Blume–Capel model on the compressed body-centred tetragonal lattice, with J₁, J₂, J₃, J₄, J₅ and D

The infinite compressed body-centred tetragonal lattice consists of the integer points (x, y, z) with all three coordinates even or all odd, with metric R² = 2x² + 2y² + z². Each site has a spin S = 0 or ±1, and H = Σ J SᵢSⱼ + Σ D Sᵢ², counting each pair once, with couplings labelled by symmetry class.

class | R² | example | pairs per site
1 | 4 | (0,0,0) to (0,0,2) | 1
2 | 5 | (0,0,0) to (1,1,1) | 4
3 | 8 | (0,0,0) to (2,0,0) | 2
4 | 12 | (0,0,0) to (2,0,2) | 4
5 | 13 | (0,0,0) to (1,1,3) | 4

Bound the ground-state energy per site, E₀, for (J₁, J₂, J₃, J₄, J₅, D) = (10, −4, −8, −5, 3, 19), (3, −2, 1, 1, 1, 9), (10, −2, 1, 1, 2, 8) and (6, 2, 1, 2, −2, 4).

With spatial averages Q = ⟨S²⟩ and C = ⟨SᵢSⱼ⟩, the energy per site is E = J₁C₁ + 4J₂C₂ + 2J₃C₃ + 4J₄C₄ + 4J₅C₅ + DQ. An inequality that holds in every state of a small cluster can be averaged over all the cluster's symmetry images. That makes it a linear constraint on these moments in any configuration, periodic or not. Below, a, b, c, … are the values on a cluster's sites, in order, and brackets give the classes of their pairs. Each step adds a constraint that the last optimum violates, and minimizes E again. The steps were picked from a wider search, with the final certificate known.

For (10, −4, −8, −5, 3, 19), E = 19Q + 10C₁ − 16C₂ − 16C₃ − 20C₄ + 12C₅. Term by term, E ≥ −74 at the moments (Q, C₁, C₂, C₃, C₄, C₅) = (0, −1, 1, 1, 1, −1).
On the pair a (0,0,0), b (2,0,2) [in class 4], the integer N = a−b has ⟨N⟩ = 0 and ⟨N²⟩ = 2Q − 2C₄, so N(N−1) ≥ 0 gives L₁ = Q − C₄ ≥ 0. It was −1 at the last optimum; now linear programming gives E ≥ −55 at (1, −1, 1, 1, 1, −1).
On the triangle a (0,0,0), b (1,1,1), c (0,0,2) [ac in class 1; ab, bc in 2], −ab + ac − bc ≥ −1 in all 3³ states, so L₂ = 1 + C₁ − 2C₂ ≥ 0. It was −2; now E ≥ −39 at (1, −1, 0, 1, 1, −1).
On (0,0,−2), (2,0,0), (1,1,1) [bc in 2; ab in 4; ac in 5], a² + c² − ab + 2ac − bc ≥ 0 in all 3³ states, so L₃ = 2Q − C₂ − C₄ + 2C₅ ≥ 0. It was −1; now E ≥ −33 at (1, −1, 0, 1, 1, −1/2).
On the sites of L₃, −ab + ac − bc ≥ −1 in all 3³ states, so L₄ = 1 − C₂ − C₄ + C₅ ≥ 0. It was −1/2; now E ≥ −92/3 at (2/3, −1, 0, 1, 2/3, −1/3).
On (0,0,0), (2,0,0) [in class 3], (a−b)(a−b−1) ≥ 0 gives L₅ = Q − C₃ ≥ 0. It was −1/3; now E ≥ −27 at (1, −1, 0, 1, 1, 0).
On the rectangle a (0,0,0), b (2,0,0), c (0,0,2), d (2,0,2) [ac, bd in 1; ab, cd in 3; ad, bc in 4], N = b+d−a−c has ⟨N⟩ = 0 and ⟨N²⟩ = 4Q + 4C₁ − 4C₃ − 4C₄, so N(N−1) ≥ 0 gives L₆ = Q + C₁ − C₃ − C₄ ≥ 0. It was −2; now E ≥ −89/7 at (3/7, 3/7, 5/7, 3/7, 3/7, 1/7).
On (0,0,0), (1,1,1) [in class 2], (b−a)(b−a−1) ≥ 0 gives L₇ = Q − C₂ ≥ 0. It was −2/7; now E ≥ −61/5 at (3/5, 1/5, 3/5, 3/5, 1/5, −1/5).
On the sites of L₂, a² + 2b² + c² − 3ab + 2ac − 3bc ≥ 0 in all 3³ states, so L₈ = 2Q + C₁ − 3C₂ ≥ 0. It was −2/5; now E ≥ −47/4 at (3/4, 0, 1/2, 3/4, 0, −1/2).
The certificate is E + 47/4 = (1/2)L₂ + (3/8)L₃ + (45/4)L₄ + (61/8)L₅ + (67/8)L₆ + (9/8)L₈, in which no term is negative. From above, a search of periodic cells suggests S = 0 where z ≡ 0, 4 mod 8; S = −1 for 1, 2, 3; otherwise S = +1 (8-site cell). Per cell SᵢSⱼ sums to 0 over 8, 16 over 32, 12 over 16, 0 over 32 and −16 over 32 pairs, which matches the optimum, so E₀ = −47/4.
Relative to the ordering energy (a uniformly random configuration’s energy minus this one’s), 38/3 + 47/4 = 293/12, the gap went 255%, 177%, 112%, 87%, 77%, 62%, 3.9%, 1.8%, 0, and dropping one constraint reopens it to 1.0% (L₂), 1.0% (L₃), 46% (L₄), 12% (L₅), 62% (L₆) or 1.8% (L₈). For general couplings the multipliers are (2J₁ − 2J₃ + 8J₄ + 8J₅ − D)/2 on L₂, (4J₁ + 8J₂ + 2J₃ + 16J₄ + 24J₅ + D)/8 on L₃, (−4J₁ − 8J₂ − 2J₃ − 16J₄ − 8J₅ − D)/4 on L₄, (16J₄ + 8J₅ − 4J₁ − 8J₂ − 18J₃ − D)/8 on L₅, (4J₁ + 8J₂ + 2J₃ − 16J₄ − 8J₅ + D)/8 on L₆ and (6J₃ + 3D − 4J₁ − 8J₂ − 16J₄ − 24J₅)/8 on L₈. Varying J₄ alone, the proof holds for −41/8 ≤ J₄ ≤ −71/16. Above −71/16 the structure is beaten by S = −1 where z ≡ 0, 1, 2 mod 6; otherwise S = +1 (6-site cell), with moments (1, −1/3, 1/3, 1, −1/3, −1).

For (3, −2, 1, 1, 1, 9), E = 9Q + 3C₁ − 8C₂ + 2C₃ + 4C₄ + 4C₅. With L₁ to L₈, E ≥ −9 at (0, −1, −1/3, −1, −1, −2/3).
On the sites of L₁, a² + b² + 2ab ≥ 0 in all 3² states, so L₉ = Q + C₄ ≥ 0. It was −1; now E ≥ −6 at (1, 1, 1, −1, −1, −1).
On (0,0,0), (2,0,0), (1,1,1) [ac, bc in 2; ab in 3], (2c−a−b)(2c−a−b−1) ≥ 0 gives L₁₀ = 3Q − 4C₂ + C₃ ≥ 0. It was −2; now E ≥ −52/9 at (7/9, −1/3, 1/3, −1, −7/9, −1).
On (0,0,0), (1,1,1), (2,0,2) [ab, bc in 2; ac in 4], a² + c² − ab + 2ac − bc ≥ 0 in all 3³ states, so L₁₁ = Q − C₂ + C₄ ≥ 0. It was −1/3; now E ≥ −17/3 at (2/3, −1, 0, −1, −2/3, −1).
On the sites of L₂, a² + c² − ab + 2ac − bc ≥ 0 in all 3³ states, so L₁₂ = Q + C₁ − C₂ ≥ 0. It was −1/3; now E ≥ −14/3 at (2/3, −2/3, 0, −1, −2/3, −1).
On the tetrahedron a (0,0,0), b (2,0,0), c (1,−1,3), d (1,1,3), add these lines, whose means follow the arrows:
  a² + b² + c² + d² → 4Q
  2(ab + cd) → 4C₃
  2(ac + ad + bc + bd) → 8C₅
Over 3⁴ states the least sum is 0, so L₁₃ = Q + C₃ + 2C₅ ≥ 0. It was −7/3; now E ≥ −1/3 at (2/3, −1/3, 1/3, −2/3, −1/3, 0).
The certificate is E + 1/3 = (1/3)L₂ + (1/3)L₈ + 4L₁₁ + (7/3)L₁₂ + 2L₁₃. Take S = −1 where z ≡ 0, 1 mod 6; S = +1 for 3, 4; otherwise S = 0 (6-site cell). Per cell SᵢSⱼ sums to −2 over 6, 8 over 24, 8 over 12, −8 over 24 and −16 over 24 pairs, and the moments are (2/3, −1/3, 1/3, 2/3, −1/3, −2/3), so E₀ = −1/3.
Relative to the ordering energy, 6 + 1/3 = 19/3, the gap went 137%, 89%, 86%, 84%, 68%, 0, and dropping one constraint reopens it to 2.6% (L₂), 1.9% (L₈), 26% (L₁₁), 18% (L₁₂) or 68% (L₁₃). The simpler choice of S = 0 everywhere has moments (0, 0, 0, 0, 0, 0), so the certificate's nonzero term is L₂ = 1, and it lies (1/3)·1 = 1/3 above the lower bound.

For (10, −2, 1, 1, 2, 8), E = 8Q + 10C₁ − 8C₂ + 2C₃ + 4C₄ + 8C₅. With L₁ to L₁₃, E ≥ −12 at (1, −1, 0, 1, −1, −1).
On (0,0,−2), (0,0,0), (1,1,1) [ab in 1; bc in 2; ac in 5], a² + c² + ab + 2ac + bc ≥ 0 in all 3³ states, so L₁₄ = 2Q + C₁ + C₂ + 2C₅ ≥ 0. It was −1; now E ≥ −10 at (1, −1, 0, 0, −1, −1/2).
On the sites of L₁₄, ab + ac + bc ≥ −1 in all 3³ states, so L₁₅ = 1 + C₁ + C₂ + C₅ ≥ 0. It was −1/2; now E ≥ −8 at (1, −1, 0, −1, −1, 0).
On the tetrahedron a (0,0,0), b (2,0,0), c (0,0,2), d (1,1,3) [ac in 1; cd in 2; ab in 3; bc in 4; ad, bd in 5], b² + c² + d² + ab + ac + ad + 2bc + 2bd + 2cd ≥ 0 in all 3⁴ states, so L₁₆ = 3Q + C₁ + 2C₂ + C₃ + 2C₄ + 3C₅ ≥ 0. It was −1; now E ≥ −34/5 at (4/5, −3/5, 1/5, 2/5, −2/5, −3/5).
The certificate is E + 34/5 = (32/5)L₂ + (2/5)L₁₂ + (4/5)L₁₄ + (2/5)L₁₅ + 2L₁₆. Take S = 0 where z ≡ 0 mod 5; S = −1 for 1, 2; otherwise S = +1 (5-site cell). Per cell SᵢSⱼ sums to −3 over 5, 4 over 20, 8 over 10, −12 over 20 and −12 over 20 pairs, and the moments are (4/5, −3/5, 1/5, 4/5, −3/5, −3/5), so E₀ = −34/5.
Relative to the ordering energy, 16/3 + 34/5 = 182/15, the gap went 43%, 26%, 9.9%, 0, and dropping one constraint reopens it to 18% (L₂), 1.6% (L₁₂), 1.0% (L₁₄), 1.6% (L₁₅) or 9.9% (L₁₆). The simpler choice of S = −1 where z ≡ 0, 1 mod 4; otherwise S = +1 (4-site cell) has moments (1, −1, 0, 1, −1, 0), so the certificate's nonzero terms are L₁₄ = 1 and L₁₆ = 1, and it lies (4/5)·1 + 2·1 = 14/5 above the lower bound.

For (6, 2, 1, 2, −2, 4), E = 4Q + 6C₁ + 8C₂ + 2C₃ + 8C₄ − 8C₅. With L₁ to L₁₆, E ≥ −28 at (1, −1, −1, −1, −1, 1).
On (0,0,0), (2,0,0), (1,1,3) [ab in 3; ac, bc in 5], (a+b−2c)(a+b−2c−1) ≥ 0 gives L₁₇ = 3Q + C₃ − 4C₅ ≥ 0. It was −2; now E ≥ −24 at (1, −1, −1, 1, −1, 1).
On the sites of L₁₁, ab + ac + bc ≥ −1 in all 3³ states, so L₁₈ = 1 + 2C₂ + C₄ ≥ 0. It was −2; now E ≥ −16 at (1, −1, 0, −1, −1, 1/2).
On the sites of L₃, ab − ac − bc ≥ −1 in all 3³ states, so L₁₉ = 1 − C₂ + C₄ − C₅ ≥ 0. It was −1/2; now E ≥ −44/3 at (13/15, −1, −2/15, −1, −11/15, 2/5).
On the sites of L₂, ab + ac + bc ≥ −1 in all 3³ states, so L₂₀ = 1 + C₁ + 2C₂ ≥ 0. It was −4/15; now E ≥ −992/75 at (61/75, −19/25, −3/25, −1, −19/25, 9/25).
On a (0,0,0), b (2,0,0), c (1,1,1), d (0,0,2), e (1,−1,3), f (1,1,3), add:
  2(a² + b² + c² + d² + e² + f²) → 12Q
  4(ad + cf) → 8C₁
  −3(ac + bc + de + df) → −12C₂
  4(ab + ef) → 8C₃
  4(bd + ce) → 8C₄
  −4(af + be) − 5(ae + bf) → −18C₅
Over 3⁶ states the least sum is −2, so L₂₁ = 1 + 6Q + 4C₁ − 6C₂ + 4C₃ + 4C₄ − 9C₅ ≥ 0. It was −168/25; now E ≥ −252/25 at (21/25, −11/25, −7/25, 21/25, −11/25, 21/25).
On the sites of L₁₄, a² + c² + ab − 2ac − bc ≥ 0 in all 3³ states, so L₂₂ = 2Q + C₁ − C₂ − 2C₅ ≥ 0. It was −4/25; now E ≥ −10 at (4/5, −3/5, −1/5, 4/5, −3/5, 3/5).
The certificate is E + 10 = (7/2)L₁₈ + (5/2)L₁₉ + (7/2)L₂₀ + (1/2)L₂₁ + (1/2)L₂₂. Take S = 0 where z ≡ 0, 5 mod 10; S = −1 for 1, 4, 7, 8; otherwise S = +1 (10-site cell). Per cell SᵢSⱼ sums to −6 over 10, −8 over 40, 16 over 20, −24 over 40 and 24 over 40 pairs, which matches the optimum, so E₀ = −10.
Relative to the ordering energy, 8/3 + 10 = 38/3, the gap went 142%, 111%, 47%, 37%, 25%, 0.63%, 0, and dropping one constraint reopens it to 28% (L₁₈), 5.3% (L₁₉), 11% (L₂₀), 25% (L₂₁) or 0.63% (L₂₂). The simpler choice of S = −1 where 3x − z ≡ 0, 2, 6, 12 mod 16; otherwise S = +1 (8-site cell) has moments (1, −1/2, −1/4, 3/4, −1/2, 3/4), so the certificate's nonzero terms are L₂₁ = 3/4 and L₂₂ = 1/4, and it lies (1/2)·(3/4) + (1/2)·(1/4) = 1/2 above the lower bound.

The searches whose results were kept took 0.3 s, with candidate clusters and inequalities already listed.